A ferromagnet with one antiferromagnetic bond on a graph of seven sites and eleven bonds

For spins ½, Dᵢⱼ = 1/4 − Sᵢ·Sⱼ projects a pair on its singlet. Up to which K is the polarized state, of energy 0, a ground state?
  (a) H = D₁₂ + D₁₃ + D₁₄ + D₂₄ + D₃₅ + D₃₆ + D₄₅ + D₅₆ + D₅₇ + D₆₇ − K·D₂₅
  (b) H = D₁₂ + D₁₃ + D₁₄ + D₂₅ + D₃₅ + D₃₆ + D₄₅ + D₅₆ + D₅₇ + D₆₇ − K·D₂₄
  (c) H = D₁₂ + D₁₃ + D₁₄ + D₂₄ + D₂₅ + D₃₅ + D₃₆ + D₄₅ + D₅₆ + D₅₇ − K·D₆₇
  (d) H = D₁₃ + 4D₁₄ + 4D₂₄ + 4D₂₅ + D₃₅ + D₃₆ + 4D₄₅ + D₅₆ + D₅₇ + D₆₇ − K·D₁₂

Bounds are rounded outwards (lower ones down, upper ones up).

(a) By the octopus inequality of Caputo, Liggett and Richthammer, a star of positive couplings obeys Σᵢ JᵢDₖᵢ ≥ Σ JᵢJⱼDᵢⱼ/ΣJ, summed over the pairs of its ends, just as a star of conductances equals a mesh. Remove sites 7, 6, 3, 1 and 4 in turn:
  D₅₇ + D₆₇ ≥ (1/2)D₅₆, making (3/2)D₅₆
  D₃₆ + (3/2)D₅₆ ≥ (3/5)D₃₅, making (8/5)D₃₅
  D₁₃ + (8/5)D₃₅ ≥ (8/13)D₁₅
  D₁₂ + D₁₄ + (8/13)D₁₅ ≥ (13/34)D₂₄ + (4/17)D₂₅ + (4/17)D₄₅, making (47/34)D₂₄ and (21/17)D₄₅
  (47/34)D₂₄ + (21/17)D₄₅ ≥ (987/1513)D₂₅, making (79/89)D₂₅
So H ≥ (79/89 − K)D₂₅, whatever the number of flipped spins.

One flipped spin with amplitudes cᵢ has 2⟨ψ|Dᵢⱼ|ψ⟩ = (cᵢ − cⱼ)². Take the network's voltages, in reverse order: c₂ = 89, c₅ = 0,
  c₄ = (47c₂ + 42c₅)/89 = 47
  c₁ = (13c₂ + 13c₄ + 8c₅)/34 = 52
  c₃ = (5c₁ + 8c₅)/13 = 20
  c₆ = (2c₃ + 3c₅)/5 = 8
  c₇ = (c₅ + c₆)/2 = 4
Then 2⟨ψ|H|ψ⟩ = 37² + 32² + 5² + 42² + 20² + 12² + 47² + 8² + 4² + 4² − 89²K = 7031 − 7921K. The threshold is exactly K = 79/89 ≈ 0.8876.

Subtracting the mean of c leaves this unchanged, and makes the squared norm 13314 − 220²/7 = 44798/7. At K = 1, then, the ground-state energy is at least 79/89 − 1 = −10/89 ≥ −0.1124 and at most (7031 − 7921)/(2·(44798/7)) ≤ −0.0695. Numerically (uncertified) it is −0.072.

(b) Remove sites 7, 6, 3, 1 and 5 in turn:
  D₅₇ + D₆₇ ≥ (1/2)D₅₆, making (3/2)D₅₆
  D₃₆ + (3/2)D₅₆ ≥ (3/5)D₃₅, making (8/5)D₃₅
  D₁₃ + (8/5)D₃₅ ≥ (8/13)D₁₅
  D₁₂ + D₁₄ + (8/13)D₁₅ ≥ (13/34)D₂₄ + (4/17)D₂₅ + (4/17)D₄₅, making (21/17)D₂₅ and (21/17)D₄₅
  (21/17)D₂₅ + (21/17)D₄₅ ≥ (21/34)D₂₄, making D₂₄
So H ≥ (1 − K)D₂₄.

The voltages are c₂ = 2, c₄ = 0,
  c₅ = (c₂ + c₄)/2 = 1
  c₁ = (13c₂ + 13c₄ + 8c₅)/34 = 1
  c₃ = (5c₁ + 8c₅)/13 = 1
  c₆ = (2c₃ + 3c₅)/5 = 1
  c₇ = (c₅ + c₆)/2 = 1
Then 2⟨ψ|H|ψ⟩ = 1² + 1² + 1² + 1² − 2²K = 4 − 4K. The threshold is exactly K = 1.

The squared norm becomes 9 − 7²/7 = 2. At K = 2, then, the ground-state energy is at least 1 − 2 = −1 and at most (4 − 8)/(2·2) = −1. Numerically it is −1.000.

(c) Remove sites 1, 2, 4, 3 and 5 in turn:
  D₁₂ + D₁₃ + D₁₄ ≥ (1/3)D₂₃ + (1/3)D₂₄ + (1/3)D₃₄, making (4/3)D₂₄
  (1/3)D₂₃ + (4/3)D₂₄ + D₂₅ ≥ (1/6)D₃₄ + (1/8)D₃₅ + (1/2)D₄₅, making (1/2)D₃₄, (9/8)D₃₅ and (3/2)D₄₅
  (1/2)D₃₄ + (3/2)D₄₅ ≥ (3/8)D₃₅, making (3/2)D₃₅
  (3/2)D₃₅ + D₃₆ ≥ (3/5)D₅₆, making (8/5)D₅₆
  (8/5)D₅₆ + D₅₇ ≥ (8/13)D₆₇
So H ≥ (8/13 − K)D₆₇.

The voltages are c₆ = 26, c₇ = 0,
  c₅ = (8c₆ + 5c₇)/13 = 16
  c₃ = (3c₅ + 2c₆)/5 = 20
  c₄ = (3c₅ + c₃)/4 = 17
  c₂ = (4c₄ + 3c₅ + c₃)/8 = 17
  c₁ = (c₂ + c₃ + c₄)/3 = 18
Then 2⟨ψ|H|ψ⟩ = 1² + 2² + 1² + 1² + 4² + 6² + 1² + 10² + 16² − 26²K = 416 − 676K. The threshold is exactly K = 8/13 ≈ 0.6154.

The squared norm becomes 2234 − 114²/7 = 2642/7. At K = 1, then, the ground-state energy is at least 8/13 − 1 = −5/13 ≥ −0.3847 and at most (416 − 676)/(2·(2642/7)) = −455/1321 ≤ −0.3444. Numerically it is −0.354.

(d) Remove sites 7, 6, 3, 4 and 5 in turn:
  D₅₇ + D₆₇ ≥ (1/2)D₅₆, making (3/2)D₅₆
  D₃₆ + (3/2)D₅₆ ≥ (3/5)D₃₅, making (8/5)D₃₅
  D₁₃ + (8/5)D₃₅ ≥ (8/13)D₁₅
  4D₁₄ + 4D₂₄ + 4D₄₅ ≥ (4/3)D₁₂ + (4/3)D₁₅ + (4/3)D₂₅, making (76/39)D₁₅ and (16/3)D₂₅
  (76/39)D₁₅ + (16/3)D₂₅ ≥ (304/213)D₁₂, making (196/71)D₁₂
So H ≥ (196/71 − K)D₁₂.

The voltages are c₁ = 71, c₂ = 0,
  c₅ = (52c₂ + 19c₁)/71 = 19
  c₄ = (c₁ + c₂ + c₅)/3 = 30
  c₃ = (5c₁ + 8c₅)/13 = 39
  c₆ = (2c₃ + 3c₅)/5 = 27
  c₇ = (c₅ + c₆)/2 = 23
Then 2⟨ψ|H|ψ⟩ = 32² + 4·41² + 4·30² + 4·19² + 20² + 12² + 4·11² + 8² + 4² + 4² − 71²K = 13916 − 5041K. The threshold is exactly K = 196/71 ≈ 2.7606.

The squared norm becomes 9081 − 209²/7 = 19886/7. At K = 3, then, the ground-state energy is at least 196/71 − 3 = −17/71 ≥ −0.2395 and at most (13916 − 15123)/(2·(19886/7)) ≤ −0.2124. Numerically it is −0.215.